Extinction rate of a population with dormancy

Each site of an infinite chain is empty (0) or holds a particle (active, A, or dormant, D). Strings of adjacent sites change as follows:
A → 0 at rate 1
A → D at rate 0.25
D → A at rate 1
A0 → AA and 0A → AA at rate 0.25 each
AD → AA and DA → AA at rate 0.5 each
Bound the gap α above the empty state: the supremum of the rates at which the mean particle number decays exponentially from every finite start.

Bounds are rounded outwards (lower ones down, upper ones up). Percentages come from the printed bounds.

Let [w] count the occurrences of a pattern w, with * for any site, and let a prime denote the expected rate of change. Empty sites can be eliminated, as in [A0] = [A] − [AA] − [AD]. Then
[A]′ = −0.75[A] + [D] − 0.5[AA] + 0.25[AD] + 0.25[DA]
[D]′ = 0.25[A] − [D] − 0.5[AD] − 0.5[DA]
[AA]′ = 0.5[A] − 3[AA] + 1.25[AD] + 1.25[DA] + 0.5[A*A] − 0.5[AAA] + 0.5[ADA]
[AD]′ = 0.25[AA] − 2.75[AD] + [DD] + 0.25[A*D] − 0.25[AAD] − 0.5[ADA] + 0.25[ADD]
[DA]′ = 0.25[AA] − 2.75[DA] + [DD] − 0.5[ADA] + 0.25[D*A] − 0.25[DAA] + 0.25[DDA]
[DD]′ = 0.25[AD] + 0.25[DA] − 2[DD] − 0.5[ADD] − 0.5[DDA]

Lower bounds. These equations need not close. It is enough to find a combination F, at least a multiple of the particle number, with F′ ≤ −γF in every finite configuration; then α ≥ γ.
- F = 5[A] + 8[D] has F′ = −1.75[A] − 3[D] − 2.5[AA] − 2.75[AD] − 2.75[DA]. On the configurations A, D, AA, AD, DA, DD, −F′/F is 0.35, 0.38, 0.60, 0.58, 0.58, 0.38. In general −F′ − 0.35F = 0.2[D] + 2.5[AA] + 2.75[AD] + 2.75[DA] ≥ 0, so α ≥ 0.35.
- F = 28[A] + 50[D] − 8[AA] − 13[AD] − 13[DA] − 17[DD] = 19[A] + 33[D] + 9[0A] + 13[0D] + [AA] + 4[D0] has F′ = −12.5[A] − 22[D] + 3.5[AA] + 3.5[AD] + 3.5[DA] + 8[DD] − 4[A*A] − 3.25[A*D] + 4[AAA] + 3.25[AAD] + 9[ADA] + 5.25[ADD] − 3.25[D*A] + 3.25[DAA] + 5.25[DDA]. On the configurations A, D, AA, AD, DA, DD, −F′/F is 0.45, 0.44, 0.45, 0.48, 0.48, 0.43. In general −F′ − 0.42F = 0.52[A] + 0.14[D] + 0.22[0A] + 0.86[0D] + 0.08[AA] + 2.18[0DA] + 4[A0A] + 3.25[A0D] + 2.82[AD0] + 0.82[ADD] + 3.25[D0A] + 0.18[DDA] ≥ 0, so α ≥ 0.42.

Upper bounds. Ending the process once its particles span more than 2 sites only speeds the decay. The shapes A, D, AA, AD, DA, DD then have the generator G = [[−1.75,0.25,0.5,0,0,0], [1,−1,0,0,0,0], [2,0,−3,0.25,0.25,0], [0,1,1.5,−3,0,0.25], [0,1,1.5,0,−3,0.25], [0,0,0,1,1,−2]]. The vector f = (18, 42, 22, 36, 36, 50) has −Gf = (10, 24, 12, 20.5, 20.5, 28) ≤ 0.572f, so α ≤ 0.572. Widths 1, 2, 3, 5, 7 with f optimized give 0.750, 0.564, 0.490, 0.4541, 0.44982 (the last in 1 s).

An F with F′ ≥ −γF likewise gives α ≤ γ. Linear programs over the patterns up to each length, verified in integers, give:
length | α ≥ | α ≤ | seconds
1 | 0.359 | 0.825 | 0.2
2 | 0.4436 | 0.525 | 0.2
3 | 0.4488 | 0.469 | 0.2
4 | 0.44923 | 0.4552 | 0.8
5 | 0.44927 | 0.4512 | 12

So 0.44927 ≤ α ≤ 0.44982, a width of 0.12% of the upper bound. Counts of single sites reach 80% of the upper bound.